Shooting with a truncated series for a quartic-plus-sextic potential on the line

(a) A particle on the line has H = −d²/dx² + V with V = x⁶/4 + x⁴ (ħ²/2m = 1). E₀ is its lowest energy. Enclose E₀ with a few terms of a Taylor series.
(b) As in (a), with V = x⁶/4 + 2x⁴.
(c) As in (a), with V = x⁶/4 + 9x⁴.

(a) The ground state has no node, so work among even states. By symmetry all formulas are written for x > 0.

Solve (H − E)Pφ = 0 by a series P = Σcₙxⁿ with c₀ = 1, and cut it off, leaving (H − E)Pφ = Rφ. If P > 0 and R ≥ 0, Barta's inequality gives E₀ ≥ E. If R ≤ 0 up to a first zero of P, then Pφ cut off there is a trial state, and E₀ ≤ E.

With E = 1 and φ = e^(−x²/2), n(n − 1)cₙ = (2n − 4)cₙ₋₂ − cₙ₋₄ + cₙ₋₆ + (1/4)cₙ₋₈. So c₂ = 0/2 = 0, c₄ = (−1)/12 = −1/12 and c₆ = (−2/3 + 1)/30 = 1/90. Stopping there,
  P = x⁶/90 − x⁴/12 + 1 = (x² − 5)²(x²/90 + 1/36) + 11/36 > 0
  R = x¹²/360 − 7x¹⁰/720 − 17x⁸/180 + 7x⁶/15 = x⁶(x² − 5)²(x²/360 + 13/720) + x⁸/60 + 11x⁶/720 ≥ 0
so E₀ ≥ 1.

With E = 6/5 and φ = e^(−x²), n(n − 1)cₙ = (4n − 36/5)cₙ₋₂ − 4cₙ₋₄ + cₙ₋₆ + (1/4)cₙ₋₈. So c₂ = (4/5)/2 = 2/5, c₄ = (88/25 − 4)/12 = −1/25 and c₆ = (−84/125 − 8/5 + 1)/30 = −53/1250. Stopping there,
  P(2) = 1 + 8/5 − 16/25 − 1696/625 < 0
  −R = 53x¹²/5000 + 131x¹⁰/2500 − 287x⁸/1250 + 3019x⁶/12500 = x⁶(x² − 3/2)²(53x²/5000 + 421/5000) + x⁶(5207/100000 − 17x²/20000) ≥ 0 up to x = 2
so E₀ ≤ 6/5 = 1.2.

So 1.000 ≤ E₀ ≤ 1.200, a gap of 17% of the zero-point energy. Numerically (uncertified) E₀ ≈ 1.1662. On the same scale the lower bound misses it by 14%, and the upper by 2.9%.

(b) With E = 1 and φ = e^(−x²), n(n − 1)cₙ = (4n − 7)cₙ₋₂ − 4cₙ₋₄ + 2cₙ₋₆ + (1/4)cₙ₋₈. So c₂ = 1/2 and c₄ = (9/2 − 4)/12 = 1/24. Stopping there,
  P = x⁴/24 + x²/2 + 1 > 0
  R = x¹⁰/96 + 5x⁸/24 + 13x⁶/12 + 17x⁴/24 ≥ 0
so E₀ ≥ 1.

With E = 3/2 and φ = e^(−x²), n(n − 1)cₙ = (4n − 15/2)cₙ₋₂ − 4cₙ₋₄ + 2cₙ₋₆ + (1/4)cₙ₋₈. So c₂ = (1/2)/2 = 1/4 and c₄ = (17/8 − 4)/12 = −5/32. Stopping there,
  P(2) = 1 + 1 − 5/2 < 0
  −R = 5x¹⁰/128 + x⁸/4 − 11x⁶/8 + 101x⁴/64 = x⁴(x² − 2)²(5x²/128 + 25/64) + x⁸/64 + x⁶/32 + x⁴/64 ≥ 0 up to x = 2
so E₀ ≤ 3/2 = 1.5.

So 1.00 ≤ E₀ ≤ 1.50, a gap of 36% of the zero-point energy. Numerically (uncertified) E₀ ≈ 1.396. On the same scale the lower bound misses it by 28%, and the upper by 7.4%.

(c) With E = 2 and φ = e^(−3x²/4), n(n − 1)cₙ = (3n − 13/2)cₙ₋₂ − (9/4)cₙ₋₄ + 9cₙ₋₆ + (1/4)cₙ₋₈. So c₂ = (−1/2)/2 = −1/4, c₄ = (−11/8 − 9/4)/12 = −29/96 and c₆ = (−667/192 + 9/16 + 9)/30 = 1169/5760. Stopping there,
  P = 1169x⁶/5760 − 29x⁴/96 − x²/4 + 1 = (x² − 3/2)²(1169x²/5760 + 589/1920) + 547x²/2560 + 793/2560 > 0
  R = 1169x¹²/23040 + 1681x¹⁰/960 − 8289x⁸/2560 + 5141x⁶/2304 = x⁶(x² − 1)²(1169x²/23040 + 21341/11520) + 533x⁸/1280 + 1091x⁶/2880 ≥ 0
so E₀ ≥ 2.

With E = 23/10 and φ = e^(−3x²/2), n(n − 1)cₙ = (6n − 113/10)cₙ₋₂ − 9cₙ₋₄ + 9cₙ₋₆ + (1/4)cₙ₋₈. So c₂ = (7/10)/2 = 7/20 and c₄ = (889/200 − 9)/12 = −911/2400. Stopping there,
  P(2) = 1 + 7/5 − 911/150 < 0
  −R = 911x¹⁰/9600 + 2663x⁸/800 − 5453x⁶/800 + 84617x⁴/24000 = x⁴(x² − 1)²(911x²/9600 + 16889/4800) + 403x⁶/3200 + 43x⁴/6000 ≥ 0 up to x = 2
so E₀ ≤ 23/10 = 2.3.

So 2.00 ≤ E₀ ≤ 2.30, a gap of 14% of the zero-point energy. Numerically (uncertified) E₀ ≈ 2.220. On the same scale the lower bound misses it by 9.9%, and the upper by 3.6%.